Weighted Anderson clusters for the spin-(3/2, 1, 1) Heisenberg AB₂ chain

Each cell n ∈ ℤ has spins aₙ, bₙ and cₙ of lengths 3/2, 1 and 1 (ħ = 1), and

H = Σₙ [aₙ·bₙ + aₙ·cₙ + bₙ·aₙ₊₁ + cₙ·aₙ₊₁].

Bound the ground-state energy per cell, e, by sharing each coupling among its copies in a finite cluster, equally and then optimally.

Gaps and percentage ranges come from the printed, rounded bounds, and the ranges are rounded outwards (lower ends down, upper ends up). A tiny safety margin can put a bound just below a level that is a round number.

If the translates of K add up to H, then e is at least K's lowest level. All bounds are verified and rounded outwards. On the consecutive sites a₁, b₁, c₁, a₂, b₂ (written a₁…b₂), equal shares give

K = (1/2) (a₁·b₁ + a₂·b₂) + a₁·c₁ + b₁·a₂ + c₁·a₂.

The lowest sectors of K begin at −8.040 for total spin 0 (7 multiplets), −7.694 for 1 (18), −6.870 for 2 (21) and −5.120 for 3 (17). So e ≥ −8.040.

The lowest multiplet has ⟨a₁·b₁⟩ = −1.93 and ⟨a₂·b₂⟩ = −2.09. To first order, moving part of a positive coupling to a copy with a higher mean raises the level. Optimizing and rounding gives

K = a₁·b₁ + a₁·c₁ + b₁·a₂ + c₁·a₂.

The lowest sectors of K begin at −8.00000 for total spin 0, −8.00000 for 1, −8 for 2 and −6 for 3. So e ≥ −8.00001. These shares leave b₂ out altogether. This cluster's −8 in the table below was confirmed in exact arithmetic.

Matrix-product states of bond dimension χ give e ≤ −6.761 (χ = 2), −7.181 (χ = 4), −7.246 (χ = 8) and −7.250 (χ = 16 to 48). For 7 of the 12 clusters tried, picked by their results, the table has the lower bound with equal shares, that level's total spin, and the bound with optimized shares. A gap is the distance to −7.250 as a fraction of |e| ≈ 7.250.

cluster | spins | states | equal shares | total spin | gap | optimized | gap | time
a₁…a₂ | 4 | 144 | −8 | 1 | 10% | −8 | 10% | 0.02 s
b₁…c₂ | 5 | 324 | −7.5 | 5/2 | 3.4% | −7.5 | 3.4% | 0.02 s
a₁…b₂ | 5 | 432 | −8.040 | 0 | 11% | −8 | 10% | 0.06 s
c₁…a₃ | 5 | 432 | −8.040 | 0 | 11% | −8 | 10% | 0.06 s
a₁…c₂ | 6 | 1296 | −7.628 | 1 | 5.2% | −7.50001 | 3.4% | 0.07 s
b₁…b₃ | 7 | 3888 | −7.572 | 2 | 4.4% | −7.472 | 3.1% | 0.1 s
b₁…c₃ | 8 | 11664 | −7.387 | 3 | 1.9% | −7.365 | 1.6% | 0.4 s

So −7.365 ≤ e ≤ −7.250. The lower bound comes from the row b₁…c₃, whose shares are listed below. The cluster a₁…b₂, which cuts b₀·a₁, c₀·a₁ on the left and a₂·c₂, b₂·a₃ on the right, leaves an optimized gap of 0.750, which is 3.0 times the 0.250 of b₁…c₂, which cuts a₁·b₁, a₁·c₁ on the left and b₂·a₃, c₂·a₃ on the right. On a₁…c₂ optimizing gains 0.12799. With the rest kept equal, reweighting aₙ·bₙ alone recovers 23% of the unrounded gain; aₙ·cₙ alone, 23% (separate gains need not add up).

On b₁…c₃, the rounded shares below, listed from left to right, prove e ≥ −7.365. At the optimum, some state of the lowest level gives all copies of a term one mean. The means are uncertified.

term | copies' means at equal shares | new shares | common mean at the optimum | trial state
aₙ·bₙ | −1.77, −1.92 | 0.58, 0.42 | −1.841 | −1.813
aₙ·cₙ | −1.77, −1.92 | 0.58, 0.42 | −1.841 | −1.813
bₙ·aₙ₊₁ | −1.92, −1.77 | 0.42, 0.58 | −1.841 | −1.813
cₙ·aₙ₊₁ | −1.92, −1.77 | 0.42, 0.58 | −1.841 | −1.813

The classical energy is −6, so fluctuations deepen it by 20.8 to 22.8%. Linear spin-wave theory gives −7.2070, above [−7.365, −7.250].

With coupling J on cₙ·aₙ₊₁, the cluster a₁…b₂ has these rounded best shares. The upper bounds use χ ≤ 16.

J | equal-share bound | shares of aₙ·bₙ | e ≥ | e ≤
0.25 | −6.844 | 1, 0 | −6.629 | −6.038
0.5 | −7.195 | 1, 0 | −7.051 | −6.403
1.5 | −9 | 0.5, 0.5 | −9 | −8.200
2 | −10.030 | 0, 1 | −10 | −9.217